The transverse-field Ising model on a 16-site fragment of the triangular lattice, at Γ = 1.5

With Pauli matrices on 16 sites, H = C − Γ Σ Xᵢ and C = Σ J ZᵢZⱼ over 23 bonds:
J = 2 on 3–7, 10–14, 13–15
J = 1 on 1–2, 2–4, 3–4, 4–7, 5–8, 6–8, 8–9, 8–11, 15–16
J = −1 on 2–5, 4–5, 5–6, 6–9, 9–11, 9–12, 10–13, 11–12, 12–13, 12–15, 13–14
Bound the lowest energy E₀.

Bounds are rounded outwards (lower ones down, upper ones up), and the values g(b) are rounded down before they are summed. Errors come from the printed bounds.

C is least, −18, in 48 configurations, such as {2…6,9,10,11,12,15} down, which frustrates 2–4, 3–4, 10–13, 12–13. So −18 − 16×1.5 = −42 ≤ E₀ ≤ −24, the energy with every X = 1. Give each site half of its bonds' energy, of size at most ½Σ|J|. Xᵢ anticommutes with that, so E₀ ≥ −2×√(1.5² + 0.5²) − 7×√(1.5² + 1.5²) − 6×√(1.5² + 2²) − √(1.5² + 2.5²) ≥ −35.927. That ignores frustration. Sharing out only 0.85C, and bounding the rest by C's minimum, E₀ ≥ −0.15×18 − 2×√(1.5² + 0.425²) − 7×√(1.5² + 1.275²) − 6×√(1.5² + 1.7²) − √(1.5² + 2.125²) ≥ −35.803.

No off-diagonal element is positive, so E₀ ≥ min Hψ/ψ over configurations, for any ψ > 0 (Barta). Take ψ = r^(C/2) with r = 0.773. If flipping site i raises C by 2bᵢ, then Hψ/ψ = Σ g(bᵢ) with g(b) = −b/2 − 1.5×0.773ᵇ, which is at least −2.914 at b = 5, −2.536 at 4, −2.193 at 3, −1.897 at 2, −1.66 at 1, −1.5 at 0, −1.441 at −1, −1.511 at −2, −1.748 at −3, −2.202 at −4, −2.935 at −5. The worst configuration at 8 of the 21 values of C:
C | configurations | down spins of the worst | Hψ/ψ
−18 | 48 | {2…6,9,10,11,12,15} | 4g(4) + 4g(3) + g(2) + 6g(1) + g(0) ≥ −32.273
−16 | 168 | {1,3,8,15} | g(5) + 3g(4) + 3g(3) + 2g(2) + 4g(1) + g(0) + 2g(−1) ≥ −31.917
−14 | 340 | {3,8,15} | g(5) + 3g(4) + 3g(3) + 2g(2) + 2g(1) + g(0) + 4g(−1) ≥ −31.479
−12 | 854 | {2…7,9,10,11,12,15} | 4g(4) + 3g(3) + g(2) + 5g(1) + g(−2) + 2g(−3) ≥ −31.927
−4 | 7738 | {2…6,9,10,11,12,14} | 3g(4) + 3g(3) + 3g(1) + 2g(0) + g(−1) + 2g(−3) + g(−4) + g(−5) ≥ −32.241
2 | 8514 | {2…7,9,10,11,12,14} | 3g(4) + 2g(3) + 2g(1) + g(0) + g(−1) + g(−2) + 4g(−3) + g(−4) + g(−5) ≥ −31.895
10 | 2006 | {2,3,4,7,8,10,12,14} | g(4) + g(3) + g(2) + 2g(1) + g(0) + 2g(−1) + 4g(−3) + 3g(−4) + g(−5) ≥ −30.861
22 | 2 | {1,2,3,4,6,7,10,12,14} | 4g(−1) + 2g(−2) + 5g(−3) + 4g(−4) + g(−5) ≥ −29.269
The other 13 values of C give at least −31.803, so Barta's bound is E₀ ≥ −32.273.

The eigenvector certifies −29.54392 ≤ E₀ ≤ −29.54391. It has mean X ≈ 0.76, and weight ≈ 0.10 on the 48 minima of C. Optimized Barta and Rayleigh bounds, with sizes counted after symmetry, and errors from that upper end relative to the 5.54391 that it gains below −24:
  log ψ ∝ C (1 parameter): −32.257 (49%) and −29.168 (6.8%)
  a weight per bond (21 parameters, 0.9 s): −30.699 (21%) and −29.366 (3.2%)
  + ZᵢZⱼ at distance 2 (42 parameters, 2 s): −30.107 (10%) and −29.507 (0.67%)
  + all ZᵢZⱼ (93 parameters, 14 s): −29.954 (7.4%) and −29.518 (0.47%)
  + any function of each bᵢ (110 parameters, 60 s): −29.722 (3.2%) and −29.5390 (0.089%)
Minimizing ⟨H⟩ subject only to ⟨O†O⟩ ≥ 0 needs no enumeration. It gives −30.058 (9.3%; 293 moments) with O spanned by 1 and single Paulis and −30.058 (9.3%; 712 moments, 0.1 s) with bond ZZ too.

The two simple lower bounds at other fields, each retuned, with wC shared out among the sites and the rest bounded by C's minimum:
Γ | w | anticommutation ≥ | r | Barta ≥ | E₀ ≤
0.25 | 0.15 | −20.98 | 0.52 | −19.32 | −18.60
1 | 0.55 | −29.87 | 0.713 | −26.28 | −24.02
3 | 1 | −55.10 | 0.862 | −53.08 | −50.64
10 | 1 | −162.31 | 0.9525 | −161.74 | −160.79